Weighted clusters for the SU(4) Heisenberg model on the triangle-decorated martini lattice, J = (1, 1, 1, 1, 1)

SU(4) spins, each with four colours, sit on the infinite martini lattice with an extra site joined to both ends of every bond. Its 2D cell has ten sites (A1 to A3, B, C1 to C3, D1 to D3), and B(0,−1) is B shifted by (0,−1) cells. Each cell's 18 bonds form five symmetry classes:
class 1, J₁ = 1: A1–A2, A1–A3, A2–A3 (original bonds, making triangles)
class 2, J₂ = 1: A1–C1, A1–C3, A2–C1, A2–C2, A3–C2, A3–C3 (making hexagons)
class 3, J₃ = 1: A1–B(0,−1), A2–B, A3–B(−1,0) (original bonds, making three-arm stars)
class 4, J₄ = 1: A1–D3(0,−1), A2–D1, A3–D2 (making dimers)
class 5, J₅ = 1: B–D1, B–D2(1,0), B–D3 (making three-arm stars)
H = Σ J Pᵢⱼ counts each bond once. Pᵢⱼ swaps two sites' colours. Bound the ground-state energy per site, e.

Bounds are rounded outwards (lower ones down, upper ones up). Unless stated otherwise, gaps and percentages come from the printed numbers.

Let p₁, p₂, p₃, p₄, p₅ be the means of ⟨P⟩ over each class. Then e = 0.3 p₁ + 0.6 p₂ + 0.3 p₃ + 0.3 p₄ + 0.3 p₅. The contents of Young diagrams with at most four rows show 2p₂ + p₃ + p₄ ≥ −3 on a four-arm star (A1, C1, C3, B(0,−1), D3(0,−1)), p₃ + 3p₅ ≥ −3 on a four-arm star (B, A2, D1, D3, D2(1,0)), 2p₁ + 2p₂ + p₄ ≥ −3 on a five-arm star (A1, A2, A3, C1, C3, D3(0,−1)) and 3p₃ + 3p₅ ≥ −3 on a six-arm star (B, A2, D1, D3, A1(0,1), A3(1,0), D2(1,0)). Multiplying by 0.15, 0.075, 0.15 and 0.025 and summing gives e ≥ −1.2000.

Any state bounds e from above. These repeat a unit along the given cell vectors, perhaps with commuting or disjoint gates on top, so that interval arithmetic can evaluate them on the infinite lattice.
optimized unit | repeated by | e ≤
ten unentangled spins | (1,0) (0,1) | 10⁻⁶
one 8-site, one 7-site, one 4-site and one 1-site cluster | (1,0) (1,−2) | −0.7212
one 8-site, one 7-site, one 4-site and one 1-site cluster joined by five 2-site gates | (1,0) (1,−2) | −0.7442

For Anderson's cluster bound, spread one cell's total couplings, 3 for p₁, 6 for p₂, 3 for p₃, 3 for p₄ and 3 for p₅, over the matching terms in a cluster, to make an operator W. Averaged over its symmetry copies, ⟨W⟩ = 10e in the ground state, so e ≥ λ/10 for its lowest eigenvalue λ. The weights can be tuned, and other terms added with weights that cancel over equivalent places, since neither changes that average. These are four of 15 clusters tried with tuned weights, each the best trade-off of bound and simplicity in its size range, except II, picked as a weaker contrast:
I, A1 with its six neighbours: A1, B(0,−1), D3(0,−1), A2, A3, C1, C3
II, C1 with its two neighbours and four further sites: C1, A1, A2, D1, D3(0,−1), B, B(0,−1)
III, A1 with its six neighbours and two further sites: A1, B(0,−1), D3(0,−1), A2, A3, C1, C3, D1(0,−1), D2(1,−1)
IV, A1 with its six neighbours and three further sites: A1, B(0,−1), D3(0,−1), A2, A3, C2, C1, C3, D1(0,−1), D2(1,−1)

The table has certified lower bounds on e, with the number of free weights in brackets. The gap is from a row's best bound to the best trial state's energy, relative to 1.1942, that state's depth below the infinite-temperature energy 0.45.
cluster | sites | bonds by class | equal weights | tuned weights | added pair terms | added three-site terms | gap | seconds
I | 7 | 3+4+1+1+1 | −1.3142 | −1.1538 (2) | none free | −1.1527 (3) | 34% | 0.5
II | 7 | 1+2+2+2+2 | −1.4012 | none free | none free | none free | 55% | 0.1
III | 9 | 3+4+1+1+3 | −1.1569 | −1.0358 (3) | −1.0095 (4) | not run | 22% | 0.9
IV | 10 | 3+6+1+1+3 | −1.1911 | −1.0346 (4) | −1.0041 (7) | not run | 22% | 5
On IV, tuned weights close 35% of the gap from −1.1911 and added pair terms 6.8%.

Number the sites of IV from 1 to 10. Each row's terms share its weight evenly.
for | terms | equal weight | mean in a ground state of that W | tuned weight
p₁ | 1–4, 1–5 | 2 | 0.154 | 2.81
p₁ | 4–5 | 1 | −0.827 | 0.19
p₂ | 1–7, 1–8 | 2 | −0.266 | 5.21
p₂ | 4–6, 5–6 | 2 | −0.933 | 0.15
p₂ | 4–7, 5–8 | 2 | −0.779 | 0.64
p₃ | 1–2 | 3 | −0.934 | 3
p₄ | 1–3 | 3 | −0.980 | 3
p₅ | 2–3 | 1 | −0.968 | 1.02
p₅ | 2–9, 2–10 | 2 | −0.362 | 1.98
Equal weights let p₂ be −0.933 on 4–6 but −0.266 on the equivalent 1–7. Tuning gives these two terms the weights 0.075 and 2.6, and both means become −0.660 in a mixture of the tuned W's lowest states. For the Young diagrams [3,3,2,2], [3,3,3,1], [4,2,2,2], [4,3,2,1], [5,3,1,1], W's lowest levels are −10.3481, −10.3446, −10.2487, −10.1621, −9.7724, and no other sector goes below the least of them. With these rounded weights, interval Cholesky factorization proves W ≥ −10.3482, so e ≥ −1.0349. The table's −1.0346 comes from a separate certificate, with the weights tuned to seven decimals.

That optimum still tells apart operators that the lattice makes equivalent. Added terms equalize the sets (a) and (b) in turn, each the best of up to four tried, using two of the three further free weights.
set | added terms | mean just before its turn | weight
(a) | P on 3–9, 3–10 | −0.016 | 0.383
(a) | P on 9–10 | −1.000 | −0.383
(b) | P on 6–7, 6–8 | −0.022 | 0.161
(b) | P on 7–8 | −0.378 | −0.161
The nine earlier weights are now 2.876, 0.124, 5.502, 0.171, 0.327, 3, 3, 0.521, 2.479. With this rounding, W ≥ −10.0417, so e ≥ −1.0042, a gain of 0.0307. With unrounded weights, the two steps bring 88% and 12% of the gain. The table's −1.0041 comes from a separate certificate, with all seven free weights tuned to seven decimals.

The best lower bound is the table's entry for IV with added pair terms, whose certificate isn't printed. So −1.0041 ≤ e ≤ −0.7442, which is 0.7442 to 1.0041 below the unentangled state's 0.
uncertified mean | optimum of cluster IV | best trial state | difference × coefficient in e
p₁ | −0.1189 | −0.2894 | −0.0512
p₂ | −0.6457 | −0.6700 | −0.0146
p₃ | −0.4328 | 0.0571 | 0.1470
p₄ | −0.8577 | −0.2999 | 0.1673
p₅ | −0.6461 | −0.6087 | 0.0112
The last column adds up to 0.2597, which differs from cluster IV's gap of 0.2599 owing to rounding.

Retuning cluster I, without added terms, at other values of J₂ gives these bounds, beside some of its uncertified means:
J₂ | e ≥ | p₂
0.25 | −0.9989 | −0.02
0.5 | −1.0141 | −0.22
0.75 | −1.0736 | −0.49
1.25 | −1.2450 | −0.62
1.5 | −1.3408 | −0.65
2 | −1.5440 | −0.69
Used as a trial state at another J₂, the original ground state has energy e + (0.6 p₂)(J₂ − 1), which can't be below that row's bound. Since e ≤ −0.7442, J₂ = 0.25 gives p₂ ≤ (−0.9989 + 0.7442)/(−0.45) ≤ 0.566.